Two equal rooms joined by two doors

The hard box 0 < x < 10, 0 < y < 11 has a thin hard wall at x = 5, open for 0 < y < 2 and 7 < y < 11. Bound the lowest levels of the continuum −∇².

Bounds, including those on the lowest level's shift, are rounded outwards (lower ones down, upper ones up). Gaps and the shift come from the printed numbers.

Without the wall, the first levels are 221π²/12100 = 0.1803 and 521π²/12100 = 0.4250. With the doors shut, the first is 146π²/3025 = 0.476351. At energy E, the mode sin qy with q = mπ/11 has κ = √(q² − E), and with unit value at the wall and zero at both ends, its slope drops there by D = 2κ coth 5κ.

Weinstein's method lowers the levels by relaxing ψ = 0 on the wall to the single condition ∫gψ dy = 0. Take g = 1 on (2.25, 6.75) and 6 on (6.75, 7), so that G = ∫g sin qy dy = [cos(9q/4) + 5 cos(27q/4) − 6 cos(7q)]/q. At E = 0.384:

m | κ | D | G | G²/D ≤
1 | 0.54994i | −2.661 | 5.412 | −11.00
2 | 0.24028i | 0.1861 | 0.757 | 3.08
3 | 0.5917 | 1.190 | −2.005 | 3.38
4 | 0.9597 | 1.920 | 0.634 | 0.21
5 | 1.2865 | 2.573 | −0.585 | 0.14
6 | 1.5976 | 3.195 | −1.809 | 1.03
7 | 1.9007 | 3.801 | 0.965 | 0.25
8 | 2.199 | 4.398 | 0.602 | 0.09
9 | 2.4946 | 4.989 | −1.048 | 0.23
10 | 2.788 | 5.576 | 1.066 | 0.21

The later terms add at most 2.16, for a total of at most −0.22. A negative total means that the constraint removes the one level below E, so λ₁ ≥ 0.384. From above, let ψ solve −∇²ψ = Eψ in each room. Across the doors it is piecewise linear, with 0 at the ends and 1 at 1, 1 at 1.5, 5 at 7.5 and 6 at 9. Its transform is F = [sin(q) + 2 sin(3q/2) − 2 sin(2q) − 10 sin(7q) + 28/3 sin(15q/2) + 11/3 sin(9q)]/q². At E = 0.403:

m | κ | D | F | F²D ≤
1 | 0.56695i | −3.5787 | 9.42796 | −318.0
2 | 0.2770i | 0.1041 | −12.367 | 16.0
3 | 0.5754 | 1.158 | 11.538 | 154.2
4 | 0.9498 | 1.900 | −3.247 | 20.1
5 | 1.279 | 2.558 | −0.200 | 0.2
6 | 1.5917 | 3.183 | 3.986 | 50.6
7 | 1.8957 | 3.791 | −0.964 | 3.6
8 | 2.195 | 4.390 | −0.119 | 0.1
9 | 2.491 | 4.982 | 1.385 | 9.6
10 | 2.7845 | 5.569 | −0.309 | 0.6

The later terms add at most 56.8, for a total of at most −6.2. This has the sign of ∫|∇ψ|² − Eψ², so λ₁ ≤ 0.403. With several functions of each kind the sums become matrices, whose negative eigenvalues count the levels. The first row below starts afresh, with a constant g on each piece of wall and a single hat function in each door, and later rows subdivide these, most finely near the wall's tips. Levels that the first row already fixes to within 0.05% are left out.

functions g, ψ | λ₁ | λ₃ | λ₅ | λ₁'s gap/shift | time
1, 2 | 0.344 to 0.421 | 0.524 to 0.620 | 0.842 to 0.996 | 96% | 0.1 s
6, 6 | 0.3936 to 0.3999 | 0.6012 to 0.6082 | 0.974 to 0.988 | 7.9% | 0.2 s
12, 13 | 0.3955 to 0.3969 | 0.6041 to 0.6054 | 0.9793 to 0.9816 | 1.7% | 0.2 s
24, 27 | 0.39607 to 0.39623 | 0.6046 to 0.6049 | 0.9802 to 0.9806 | 0.20% | 0.4 s

The shift of λ₁ from the shut room is 0.08012 to 0.08029, and the table divides by the first. This shift is also the splitting from the lowest odd state, since that ignores the doors.